Three charges in a plane: a lower bound from the local energy, built term by term

Particles 1, 2 and 3 move in the xy plane with masses 1, 1 and 1 and charges −1, −1 and 2, and their centre of mass is at rest. The distances of 1 and 2 from 3 are a and b, and from each other u. Throughout, ∇² stands for Σ∇ᵢ²/mᵢ and ∇f·∇g for Σ∇ᵢf·∇ᵢg/mᵢ, summed over the moving particles. E is the ground-state energy. In units with ħ = 1, in which the Coulomb energy of unit charges at unit distance is 1,
  H = −∇²/2 + V, with V = −2/a − 2/b + 1/u.
A large variational calculation gives E ≈ −6.03362 (computed), and the continuum starts at −4. The task is to prove a lower bound without a basis set.

Use Hylleraas's coordinates s = a + b, t = a − b and u. Let p = ab, and let c = (a² + b² − u²)/(2ab) be the cosine of the angle at 3. So V = 1/u − 2s/p, and the configurations are |t| ≤ u ≤ s. The lowest state is unique and has no nodes, so it is a function of s, t and u that is even in t. With Δ = ∇²,
  |∇s|² = 4 + 2c, |∇t|² = 4 − 2c, |∇u|² = 2, ∇s·∇t = 0, ∇s·∇u = s(1 − c)/u, ∇t·∇u = t(1 + c)/u, Δs = 2s/p, Δt = −2t/p, Δu = 2/u.

The local energy of φ = exp(−S) is
  W = Hφ/φ = V + ΔS/2 − |∇S|²/2.
For any state ψ of this form, integration by parts gives ⟨ψ|H − W|ψ⟩ = ∫|∇ψ − ψ∇φ/φ|²/2 ≥ 0, so E ≥ inf W (Barta's inequality). Here S must be finite inside the region. It may have cusps, but no kink across a surface, which would add a delta function to W. W is concave in the coefficients of S, so optimizing them is a convex problem with one constraint for each configuration, and only a few constraints are active. Adding a multiple of f to S changes W at the rate Δf/2 − ∇S·∇f. It can raise the best bound by at most its coefficient times the sum of these rates, weighted by the active constraints' Lagrange multipliers. Limits are for ε → 0⁺. Where W diverges, the constraint is that its leading coefficient is not negative, and the rates are those of that coefficient. The rates use the printed coefficients. Multipliers and optimized values are only computed. The multipliers add up to 1, apart from those where W diverges, and negligible ones are left out. “Proved” means that W ≥ the bound, with its denominators cleared, was verified rigorously for all configurations by Bernstein subdivision. Proved bounds are rounded down, and the gaps and their percentages come from the bounds and E as printed.

Start with S = αs + βu, for which
  W = (β + 1)/u − 2α² − β² − αβs(1 − c)/u + (α − 2)s/p − α²c.
With β = 0 and α = 2, E ≥ −12 is proved, which leaves a gap of 6.0 to the computed E.
At the optimum, the active constraints are:
  (1) s = 2/ε, t = 1/ε, u = 1/ε (both far away, in line on the same side of 3): W → −3α² − β², multiplier 1
  (2) s = 1 + ε, t = 1, u = 1 (particle 2 at 3, in line on the same side of 3): εW → 2α − 4, multiplier 6

Each new term comes from a scan of simple ones, with constants sized from the variational wave function. Every candidate in turn is added, with all the coefficients roughly optimized, and one is picked by how much of the gap it closes, with a penalty for a long Δf. The other candidates shown are sampled afterwards, favouring those that gain, but leaving out any that beat it or nearly tie. Pairs of the candidates shown are tried too, though some may be skipped. A pair is kept only if it looks clearly better than those tried that include the term picked and have no tiny coefficient. The search also tries dropping a term that it added earlier, or changing any constant in it. These tries are reported only when they are adopted.

Round 1. About 100 candidates are tried for a term γf, including these:
  f = t⁴/s³, Δf = 24t²(2 − c)/s³ + 24t⁴(2 + c)/s⁵ − 14t⁴/(s³p).
  f = ln(2 + a) + ln(2 + b), Δf = 2/(a(2 + a)) − 2/(2 + a)² + 2/(b(2 + b)) − 2/(2 + b)².
  f = t²u/s², Δf = 2t²(1 + 4c)/(s²u) + 4u(2 − c)/s² + 12t²u(2 + c)/s⁴ − 8t²u/(s²p).
  f = u²/(0.5 + s²), Δf = 8/(0.5 + s²) + 8s²(c − 1)/(0.5 + s²)² − 4u²(2 + c)/(0.5 + s²)² − 4s²u²/(p(0.5 + s²)²) + 16s²u²(2 + c)/(0.5 + s²)³.
  f = u²/(2 + s²), Δf = 8/(2 + s²) + 8s²(c − 1)/(2 + s²)² − 4u²(2 + c)/(2 + s²)² − 4s²u²/(p(2 + s²)²) + 16s²u²(2 + c)/(2 + s²)³.
With all the coefficients optimized again:
  f | rates at (1), (2) | weighted sum | best γ | bound
  t⁴/s³ | 2.3, −14 | −82 | −0.019 | −11.4
  ln(2 + a) + ln(2 + b) | 0, 1 | 6 | 5.6 | −8.8
  t²u/s² | 3, −8 | −45 | −0.055 | −11.2
  u²/(0.5 + s²) | 0, −1.8 | −11 | no gain (meaning under about 1% of what is left to gain)
  u²/(2 + s²) | 0, −0.44 | −2.6 | no gain
Keep ln(2 + a) + ln(2 + b), so that S = αs + βu + γ(ln(2 + a) + ln(2 + b)).
With γ = 5.6, β = 0.8 and α = −0.6, E ≥ −8.9 is proved, which leaves a gap of 2.9.
At the optimum, the active constraints are:
  (1) s = 0.83, t = 0.58, u = 0.61 (37° apart as seen from 3): multiplier 0.98
  (2) s = 1/ε + 0.26, t = 1/ε, u = 1/ε + 0.26 (particle 1 far away, in line on opposite sides of 3): multiplier 0.02
Constraint (2) lies on s = 1/ε + ℓ, t = 1/ε, u = 1/ε + ℓ for some ℓ, where
  W → 2(α − 2)/ℓ + 2γ/(ℓ(2 + 0.5ℓ)) − (3γ² + 4γ)/(4(2 + 0.5ℓ)²) − (α + β + 0.5γ/(2 + 0.5ℓ))².

Round 2. About 100 candidates are tried for a term δf, including these:
  f = t²/u, Δf = −2t²(1 + 2c)/u³ + 4(2 − c)/u − 4t²/(up).
  f = s², Δf = 8 + 4s²/p + 4c. It makes ε²W → −12δ² at s = 1/ε + 1, t = 0, u = 1, so δ = 0.
  f = ln(3 + s), Δf = 2s/(p(3 + s)) − 2(2 + c)/(3 + s)².
  f = t⁴/(0.5 + s)⁴, Δf = 24t²(2 − c)/(0.5 + s)⁴ − 8t⁴/(p(0.5 + s)⁴) − 8st⁴/(p(0.5 + s)⁵) + 40t⁴(2 + c)/(0.5 + s)⁶.
  f = st²/(1 + s² + t²), Δf = 4s(2 − c)/(1 + s² + t²) − 2st²/(p(1 + s² + t²)) + 8st²(c − 8)/(1 + s² + t²)² − 4s³t²/(p(1 + s² + t²)²) + 4st⁴/(p(1 + s² + t²)²) + 16s³t²(2 + c)/(1 + s² + t²)³ + 16st⁴(2 − c)/(1 + s² + t²)³.
  f = t²/(3 + s)³, Δf = 4(2 − c)/(3 + s)³ − 4t²/(p(3 + s)³) − 6st²/(p(3 + s)⁴) + 24t²(2 + c)/(3 + s)⁵.
  f = ln(1 + s² + t²), Δf = 8(4 + s² + t² + 2u²)/(1 + s² + t²)².
With all the coefficients optimized again:
  f | rates at (1), (2) | weighted sum | best δ | bound
  t²/u | −12, 3.4 | −12 | −0.12 | −7.60
  ln(3 + s) | −0.35, 0 | −0.34 | −3.0 | −8.34
  t⁴/(0.5 + s)⁴ | 0.95, 0 | 0.93 | 0.13 | −8.76
  st²/(1 + s² + t²) | −3.3, 0.098 | −3.2 | −0.37 | −8.06
  t²/(3 + s)³ | −0.091, 0 | −0.089 | −8.7 | −8.32
  ln(1 + s² + t²) | −3.0, 0 | −2.9 | −0.32 | −8.16
Keep t²/u, so that S = αs + βu + γ(ln(2 + a) + ln(2 + b)) + δt²/u.
With δ = −0.12, γ = 2, β = 0.5 and α = 0.81, E ≥ −7.64 is proved, which leaves a gap of 1.6.
At the optimum, the active constraints are:
  (1) s = 0.86, t = 0.46, u = 0.61 (67° apart as seen from 3): multiplier 0.84
  (2) s = 1.27, t = 1.03, u = 1.03 (in line on the same side of 3): multiplier 0.16
  (3) s = ε, t = 0, u = ε (both at 3, in line on opposite sides of 3): εW → 4α + β + 2γ + 6δ − 7, multiplier 0.41
Constraint (2) lies on u = t, where
  W = (β − δ + 1)/t + 2γ/((2 + 0.5s + 0.5t)(s + t)) − γ/(2 + 0.5s + 0.5t)² + 4γ/((4 + s − t)(s − t)) − 4γ/(4 + s − t)² + 4(α − 2)s/(s² − t²) − 8δt/(s² − t²) − 3(α + 0.5γ/(2 + 0.5s + 0.5t) + γ/(4 + s − t))² − (β + δ + 0.5γ/(2 + 0.5s + 0.5t) − γ/(4 + s − t))².

Round 3. About 100 candidates are tried for a term ηf, including these:
  f = t²u/(1 + s)², Δf = 2t²(3 + 2c)/(u(1 + s)²) + 4u(2 − c)/(1 + s)² − 4t²u/(p(1 + s)²) + 4st²(c − 1)/(u(1 + s)³) − 4st²u/(p(1 + s)³) + 12t²u(2 + c)/(1 + s)⁴.
  f = t²u/(0.5 + s)², Δf = 2t²(3 + 2c)/(u(0.5 + s)²) + 4u(2 − c)/(0.5 + s)² − 4t²u/(p(0.5 + s)²) + 4st²(c − 1)/(u(0.5 + s)³) − 4st²u/(p(0.5 + s)³) + 12t²u(2 + c)/(0.5 + s)⁴.
  f = u²/(s + u), Δf = 2(4s³ − s²u − 3t²u − 4u³)/((s + u)²(s² − t²)).
  f = ln(1 + s − u), Δf = −2/(u(1 + s − u)) + 2s/(p(1 + s − u)) − 2(3 + c)/(1 + s − u)² + 2s(1 − c)/(u(1 + s − u)²).
With all the coefficients optimized again:
  f | rates at (1), (2), (3) | weighted sum | best η | bound
  t²u/(1 + s)² | 0.45, −1.1, 0 | 0.20 | no gain
  t²u/(0.5 + s)² | 1.1, −1.1, 0 | 0.75 | no gain
  u²/(s + u) | 0.64, 1.2, −0.25 | 0.63 | 1.3 | −7.05
  ln(1 + s − u) | −2.6, −3.3, 3 | −1.5 | −0.38 | −7.26
Keep u²/(s + u), so that S = αs + βu + γ(ln(2 + a) + ln(2 + b)) + δt²/u + ηu²/(s + u).
With η = 1.3, δ = −0.07, γ = 4, β = −0.6 and α = 0.2, E ≥ −7.09 is proved, which leaves a gap of 1.1.
At the optimum, the active constraints are:
  (1) s = 0.97, t = 0.19, u = 0.47 (54° apart as seen from 3): multiplier 0.852
  (2) s = 0.57, t = 0.5, u = 0.57 (in line on opposite sides of 3): multiplier 0.14
  (3) s = 1/ε + 0.07, t = 1/ε, u = 1/ε + 0.07 (particle 1 far away, in line on opposite sides of 3): multiplier 0.008

Round 4. About 100 candidates are tried for a term ζf, including these:
  f = ln(3 + s).
  f = u³/s², Δf = 6u(1 + 2c)/s² + 12u³(2 + c)/s⁴ − 4u³/(s²p).
  f = t²/(3 + u)², Δf = 4(2 − c)/(3 + u)² − 4t²/(p(3 + u)²) − 4t²(3 + 2c)/(u(3 + u)³) + 12t²/(3 + u)⁴.
  f = t²/(s + u), Δf = 4(2 − c)/(s + u) − 4t²/(p(s + u)) − 2t²(3 + 2c)/(u(s + u)²) − 2st²/(p(s + u)²) + 4st²(1 − c)/(u(s + u)³) + 4t²(3 + c)/(s + u)³.
  f = t²/(0.3 + u)², Δf = 4(2 − c)/(0.3 + u)² − 4t²/(p(0.3 + u)²) − 4t²(3 + 2c)/(u(0.3 + u)³) + 12t²/(0.3 + u)⁴.
  f = ln(3 + u²), Δf = 24/(3 + u²)².
  f = u²/(0.5 + s)³, Δf = 8/(0.5 + s)³ + 12s(c − 1)/(0.5 + s)⁴ − 6su²/(p(0.5 + s)⁴) + 24u²(2 + c)/(0.5 + s)⁵.
With all the coefficients optimized again:
  f | rates at (1), (2), (3) | weighted sum | best ζ | bound
  ln(3 + s) | −1.3, 7.3, 0 | −0.086 | no gain
  u³/s² | 5.0, −60, −60 | −4.6 | −0.038 | −6.94
  t²/(3 + u)² | 0.20, −1.4, 0 | −0.026 | no gain
  t²/(s + u) | 1.9, −20, −28 | −1.4 | −0.056 | −7.01
  t²/(0.3 + u)² | 3.8, −20, 0 | 0.44 | no gain
  ln(3 + u²) | 0.70, −0.34, 0 | 0.55 | 0.81 | −6.79
  u²/(0.5 + s)³ | 1.9, −23, 0 | −1.6 | −0.012 | −7.04
Keep ln(3 + u²), so that S = αs + βu + γ(ln(2 + a) + ln(2 + b)) + δt²/u + ηu²/(s + u) + ζ ln(3 + u²).
With ζ = 0.8, η = 1.1, δ = −0.09, γ = 3.4, β = −0.73 and α = 0.44, E ≥ −6.84 is proved, which leaves a gap of 0.81.
At the optimum, the active constraints are:
  (1) s = 1.42, t = 1.21, u = 1.33 (96° apart as seen from 3): multiplier 0.53
  (2) s = 0.91, t = 0, u = 0.34 (44° apart as seen from 3): multiplier 0.47
  (3) s = ε, t = 0, u = ε (both at 3, in line on opposite sides of 3): εW → 4α + β + 2γ + 6δ − η/4 − 7, multiplier 0.11

Round 5. About 100 candidates are tried for a term κf, including these:
  f = ln(0.3 + u), Δf = 2/(u(0.3 + u)) − 2/(0.3 + u)².
  f = st²/(2 + s² + t²), Δf = 4s(2 − c)/(2 + s² + t²) − 2st²/(p(2 + s² + t²)) + 8st²(c − 8)/(2 + s² + t²)² − 4s³t²/(p(2 + s² + t²)²) + 4st⁴/(p(2 + s² + t²)²) + 16s³t²(2 + c)/(2 + s² + t²)³ + 16st⁴(2 − c)/(2 + s² + t²)³.
  f = u/(0.5 + s), Δf = 2/(u(0.5 + s)) + 2s(c − 1)/(u(0.5 + s)²) − 2su/(p(0.5 + s)²) + 4u(2 + c)/(0.5 + s)³.
  f = u/(3 + s), Δf = 2/(u(3 + s)) + 2s(c − 1)/(u(3 + s)²) − 2su/(p(3 + s)²) + 4u(2 + c)/(3 + s)³.
  f = u²/(0.5 + s)³.
  f = ln(2 + s² + t²), Δf = 8(8 + s² + t² + 2u²)/(2 + s² + t²)².
With all the coefficients optimized again:
  f | rates at (1), (2), (3) | weighted sum | best κ | bound
  ln(0.3 + u) | −1.5, 0.24, 3.3 | −0.32 | −0.049 | −6.78
  st²/(2 + s² + t²) | −3.5, 0.82, 0 | −1.5 | −0.23 | −6.60
  u/(0.5 + s) | −2.0, 2.4, 2 | 0.29 | 0.23 | −6.75
  u/(3 + s) | −0.68, 0.53, 0.33 | −0.075 | −0.52 | −6.77
  u²/(0.5 + s)³ | −1.1, 1.9, 0 | 0.31 | 0.11 | −6.76
  ln(2 + s² + t²) | −0.68, −1.6, 0 | −1.1 | −0.33 | −6.54
Keep ln(2 + s² + t²), so that S = αs + βu + γ(ln(2 + a) + ln(2 + b)) + δt²/u + ηu²/(s + u) + ζ ln(3 + u²) + κ ln(2 + s² + t²).
With κ = −0.34, ζ = 0.9, η = 1.3, δ = −0.05, γ = 2.53, β = −0.9 and α = 0.99, E ≥ −6.56 is proved, which leaves a gap of 0.53.
At the optimum, the active constraints are:
  (1) s = 0.74, t = 0.11, u = 0.41 (65° apart as seen from 3): multiplier 0.52
  (2) s = 2.6, t = 2.34, u = 2.34 (in line on the same side of 3): multiplier 0.25
  (3) s = 1.28, t = 1.09, u = 1.28 (in line on opposite sides of 3): multiplier 0.23
  (4) s = 1 + ε, t = 0, u = ε (particles 1 and 2 together): εW → β + 2δ + 1, multiplier 0.4

Round 6. Try other constants in the term ln(2 + a) + ln(2 + b), written as ln(k + a) + ln(k + b):
  k = 0.3: −7.53
  k = 1: −6.71
  k = 5: −6.44
Keep k = 5, so that S = αs + βu + γ(ln(5 + a) + ln(5 + b)) + δt²/u + ηu²/(s + u) + ζ ln(3 + u²) + κ ln(2 + s² + t²).
With κ = −0.46, ζ = 1, η = 1.3, δ = −0.036, γ = 9.7, β = −0.92 and α = 0.322, E ≥ −6.46 is proved, which leaves a gap of 0.43.
At the optimum, the active constraints are:
  (1) s = 0.75, t = 0.22, u = 0.45 (66° apart as seen from 3): multiplier 0.57
  (2) s = 2.3, t = 1.96, u = 1.96 (in line on the same side of 3): multiplier 0.22
  (3) s = 1.33, t = 1.17, u = 1.33 (in line on opposite sides of 3): multiplier 0.21
  (4) s = 1 + ε, t = 0, u = ε (particles 1 and 2 together): εW → β + 2δ + 1, multiplier 0.49

Round 7. About 100 candidates are tried for a term νf, including these:
  f = t²u/s².
  f = st²/(5 + s² + t²), Δf = 4s(2 − c)/(5 + s² + t²) − 2st²/(p(5 + s² + t²)) + 8st²(c − 8)/(5 + s² + t²)² − 4s³t²/(p(5 + s² + t²)²) + 4st⁴/(p(5 + s² + t²)²) + 16s³t²(2 + c)/(5 + s² + t²)³ + 16st⁴(2 − c)/(5 + s² + t²)³.
  f = u²/(2 + s²).
  f = su²/(2 + s² + t²).
With all the coefficients optimized again:
  f | rates at (1), (2), (3), (4) | weighted sum | best ν | bound
  t²u/s² | 3.7, 2.2, −27, 0 | −3.1 | −0.0046 | −6.43
  st²/(5 + s² + t²) | 0.30, −3.2, −1.9, 0 | −0.93 | −0.16 | −6.37
  u²/(2 + s²) | 0.78, 2.1, −5.7, 0 | −0.29 | −0.030 | −6.44
  su²/(2 + s² + t²) | 0.44, 1.2, 1.0, 0 | 0.72 | 0.11 | −6.40
Keep st²/(5 + s² + t²), so that S = αs + βu + γ(ln(5 + a) + ln(5 + b)) + δt²/u + ηu²/(s + u) + ζ ln(3 + u²) + κ ln(2 + s² + t²) + νst²/(5 + s² + t²).
With ν = −0.15, κ = −0.44, ζ = 1.3, η = 1.13, δ = −0.04, γ = 8.6, β = −0.92 and α = 0.484, E ≥ −6.38 is proved, which leaves a gap of 0.35.

In all, S = 0.484s − 0.92u + 8.6(ln(5 + a) + ln(5 + b)) − 0.04t²/u + 1.13u²/(s + u) + 1.3 ln(3 + u²) − 0.44 ln(2 + s² + t²) − 0.15st²/(5 + s² + t²)
gives E ≥ −6.38. The gap is 5.8% of the first one, and 17% of the binding energy. Optimized, all the terms give −6.37, and leaving out one that was added earlier would give:
  without ln(5 + a) + ln(5 + b): −9.4
  without t²/u: −6.57
  without u²/(s + u): −7.01
  without ln(3 + u²): −6.88
  without ln(2 + s² + t²): −6.97